Ground-state bootstrap of a Kerr oscillator with four-photon driving

A bosonic mode a has, with no cut-off on the number of quanta,
  H = 0.25a†³a³ − 0.5a†²a² + 2a†a − 0.1(a†⁴ + a⁴).
Bound its lowest eigenvalue E₀ on both sides.

Bounds are rounded outwards (lower ones down, upper ones up). Widths and growth factors come from the printed numbers, and keep two significant digits.

H conserves a†a modulo 4. Means are taken in a ground state, averaged over all phase rotations that fix H and complex conjugation, so they are real. The equation of motion is
  [a, H] = 0.75a†²a³ − 0.4a†³ − a†a² + 2a
For y(m, n) = ⟨a†ᵐaⁿ⟩, stationarity is the recursion
  0.75(m − n) y(m + 2, n + 2) + 0.4n y(m + 3, n − 1) + 0.25(m − n)(3m + 3n − 7) y(m + 1, n + 1) − 0.4m y(m − 1, n + 3) + 0.6n(n − 1) y(m + 2, n − 2) + 0.25(m − n)(m² + mn + n² − 5m − 5n + 12) y(m, n) − 0.6m(m − 1) y(m − 2, n + 2) + 0.4n(n − 2)(n − 1) y(m + 1, n − 3) − 0.4m(m − 2)(m − 1) y(m − 3, n + 1) + 0.1n(n − 3)(n − 2)(n − 1) y(m, n − 4) − 0.1m(m − 3)(m − 2)(m − 1) y(m − 4, n) = 0
Some of its first cases, as ⟨[O, H]⟩ = 0, are
  O = a⁴: 3⟨a†²a⁶⟩ + 5⟨a†a⁵⟩ − 1.6⟨a†³a³⟩ + 8⟨a⁴⟩ − 7.2⟨a†²a²⟩ − 9.6⟨a†a⟩ − 2.4 = 0
  O = a†a⁵: 3⟨a†³a⁷⟩ + 0.4⟨a⁸⟩ + 11⟨a†²a⁶⟩ − 2⟨a†⁴a⁴⟩ + 13⟨a†a⁵⟩ − 12⟨a†³a³⟩ − 24⟨a†²a²⟩ − 12⟨a†a⟩ = 0
No operator lowers the ground energy, so ⟨O†[H, O]⟩ ≥ 0:
  O = a: −0.75⟨a†³a³⟩ + 0.4⟨a⁴⟩ + ⟨a†²a²⟩ − 2⟨a†a⟩ ≥ 0
  O = a†: 0.75⟨a†³a³⟩ − 0.4⟨a⁴⟩ + 1.25⟨a†²a²⟩ + 2 ≥ 0
  O = a†a: 1.6⟨a⁴⟩ ≥ 0
  O = a²: −1.5⟨a†⁴a⁴⟩ + 0.8⟨a†a⁵⟩ + 0.5⟨a†³a³⟩ + 1.2⟨a⁴⟩ − 3⟨a†²a²⟩ ≥ 0
  O = a†²: 1.5⟨a†⁴a⁴⟩ − 0.8⟨a†a⁵⟩ + 11.5⟨a†³a³⟩ − 2.8⟨a⁴⟩ + 18⟨a†²a²⟩ + 9⟨a†a⟩ + 6 ≥ 0

For a short certificate, H equals −0.031703 + Σ v†Gv, where the positive pivots of G's Gaussian elimination show that it is a sum of squares:
  v = (a³, a†), G = [0.0472, −0.01546; −0.01546, 0.005103], pivots ≈ 0.047, 3.9×10⁻⁵
    v†Gv = 0.0472a†³a³ − 0.01546(a†⁴ + a⁴) + 0.005103a†a + 0.005103
  v = (a†a², a), G = [0.2028, −0.62715; −0.62715, 1.941697], pivots ≈ 0.20, 0.0023
    v†Gv = 0.2028a†³a³ − 1.0515a†²a² + 1.941697a†a
  v = (a², a†²), G = [0.5382, −0.08454; −0.08454, 0.0133], pivots ≈ 0.54, 2.1×10⁻⁵
    v†Gv = −0.08454(a†⁴ + a⁴) + 0.5515a†²a² + 0.0532a†a + 0.0266
So E₀ ≥ −0.031703.

By themselves, squares O†O with O above degree 3 add nothing, since their leading terms can't cancel. They count in the rows that impose both ⟨O†O⟩ ≥ 0 and ⟨O†[H, O]⟩ ≥ 0. The table has the least and greatest ⟨H⟩ that the constraints allow, for all O up to a degree, from exactly checked semidefinite duals. The width between them is relative to 0.0308, the best upper bound's gain over the best coherent state, whose energy is about 0.

constraints | free moments | lower | upper | width | seconds
squares only | 5 | −0.03159 | none | — | 0.02
both, degree 3 | 8 | −0.03159 | 0.0505 | 2.7 | 0.05
both, degree 4 | 10 | −0.030810 | −0.0287 | 0.069 | 0.06
both, degree 5 | 12 | −0.03078454 | −0.030773 | 3.7×10⁻⁴ | 0.08
both, degree 6 | 14 | −0.0307842099 | −0.0307842098 | 3.2×10⁻⁹ | 0.1

A trial state with 70 oscillator states gives E₀ ≤ −0.0307842098. With constraints left out at degree 5, each bound's distance from the opposite end of the best interval, [−0.0307842099, −0.0307842098], grows by the factor in brackets:

restriction | lower | upper
O above degree 3 only annihilates | −0.03140 (×1900) | −0.0228 (×710)
O above degree 3 has at most one creation operator | −0.03100 (×650) | −0.0228 (×710)
⟨O†[H, O]⟩ ≥ 0 only to degree 4, stationarity kept | −0.0307893 (×15) | −0.03032 (×41)
⟨O†O⟩ only to degree 4 | −0.030810 (×78) | −0.03011 (×60)

With ⟨H⟩ at most the trial state's energy, the constraints bound other means, beside uncertified values.

mean of | certified at degree 5 | an optimum with squares only
a†a | [0.01583, 0.01584] | 0.017
a†²a² | [0.04791, 0.04793] | 0.052

The vacuum gives E₀ ≤ 0. On the Fock states |0⟩, |4⟩,
  H = [0, −0.2√6; −0.2√6, 8],
and the vector (1, 0.06) gives E₀ ≤ −0.02988.